A particle in a wavy disc with the harmonic 6

A hard wall follows (0.8ρ cos t, ρ sin t), with ρ = 1 − 0.05 cos 6t. Bound the lowest eigenvalue λ of the continuum −∇² inside.

Bounds, including those on the sums u and v, are rounded outwards (lower ones down, upper ones up). Percentages come from the printed bounds.

The area is 0.801π, so Faber–Krahn gives λ ≥ 7.219. In polar coordinates, these two sums solve −∇²ψ = k²ψ exactly, for k = 2.71 and 2.77:

u = J₀(2.71r) − 0.33 J₂(2.71r) cos 2θ − 0.59 J₄(2.71r) cos 4θ − 17 J₆(2.71r) cos 6θ
v = J₀(2.77r) − 0.32 J₂(2.77r) cos 2θ − 0.59 J₄(2.77r) cos 4θ − 14 J₆(2.77r) cos 6θ

Along the part of the wall that symmetry doesn't repeat, with each term rounded to four decimals and left out if that gives zero:

t | r, θ | u on the wall | v on the wall
0° | 0.760, 0.0° | 0.1896 − 0.1208 − 0.0223 − 0.0242 = 0.0223 | 0.1637 − 0.1202 − 0.0241 − 0.0225 = −0.0031
7.5° | 0.775, 9.3° | 0.1658 − 0.1172 − 0.0190 − 0.0151 = 0.0145 | 0.1395 − 0.1166 − 0.0205 − 0.0141 = −0.0117
15° | 0.815, 18.5° | 0.1057 − 0.1045 − 0.0078 + 0.0129 = 0.0063 | 0.0787 − 0.1037 − 0.0084 + 0.0120 = −0.0214
22.5° | 0.862, 27.4° | 0.0366 − 0.0800 + 0.0115 + 0.0473 = 0.0154 | 0.0093 − 0.0792 + 0.0124 + 0.0440 = −0.0135
30° | 0.897, 35.8° | −0.0136 − 0.0453 + 0.0318 + 0.0504 = 0.0233 | −0.0409 − 0.0448 + 0.0342 + 0.0469 = −0.0046
37.5° | 0.911, 43.8° | −0.0321 − 0.0061 + 0.0415 + 0.0083 = 0.0116 | −0.0593 − 0.0060 + 0.0447 + 0.0077 = −0.0129
45° | 0.906, 51.3° | −0.0253 + 0.0318 + 0.0370 − 0.0399 = 0.0036 | −0.0525 + 0.0314 + 0.0398 − 0.0371 = −0.0184
52.5° | 0.898, 58.5° | −0.0148 + 0.0652 + 0.0235 − 0.0610 = 0.0129 | −0.0421 + 0.0643 + 0.0253 − 0.0568 = −0.0093
60° | 0.906, 65.2° | −0.0262 + 0.0941 + 0.0065 − 0.0556 = 0.0188 | −0.0535 + 0.0928 + 0.0070 − 0.0517 = −0.0054
67.5° | 0.939, 71.7° | −0.0702 + 0.1197 − 0.0132 − 0.0271 = 0.0092 | −0.0971 + 0.1178 − 0.0142 − 0.0252 = −0.0187
75° | 0.988, 77.9° | −0.1323 + 0.1407 − 0.0362 + 0.0313 = 0.0035 | −0.1583 + 0.1380 − 0.0388 + 0.0291 = −0.0300
82.5° | 1.032, 84.0° | −0.1839 + 0.1541 − 0.0573 + 0.1075 = 0.0204 | −0.2087 + 0.1506 − 0.0614 + 0.0996 = −0.0199
90° | 1.050, 90.0° | −0.2033 + 0.1586 − 0.0662 + 0.1459 = 0.0350 | −0.2275 + 0.1547 − 0.0709 + 0.1352 = −0.0085

A fine grid with a bound on the second derivative proves u ≥ 0.0029 and v ≤ −0.0031 on the whole wall. As v(0) = 1, a nodal domain of v lies inside, so λ ≤ 2.77² = 7.6729. If u were negative somewhere inside, that nodal domain would have the level 2.71², and so by Faber–Krahn an area of at least 0.7874π. For r ≤ 0.15, |Jₘ(x)| ≤ (x/2)ᵐ/m! gives u ≥ J₀(0.4065) − 0.007 > 0. The remaining area 0.7785π is too small. So u is positive, and by Barta λ ≥ 2.71² = 7.3441. Linear programs for the coefficients, which must leave a margin for the gaps in the grid, give:

highest order | lower | upper | gap/upper | time
0 | 5.2 | 10.1 | 49% | 0.2 s
2 | 6.71 | 8.20 | 18% | 0.3 s
4 | 6.73 | 8.17 | 18% | 0.3 s
8 | 7.39 | 7.62 | 3.0% | 0.4 s
14 | 7.480 | 7.532 | 0.69% | 0.6 s
22 | 7.498 | 7.514 | 0.21% | 0.8 s
34 | 7.5033 | 7.5090 | 0.076% | 1.3 s

The best lower bound, 7.5033, beats Faber–Krahn by 3.9%.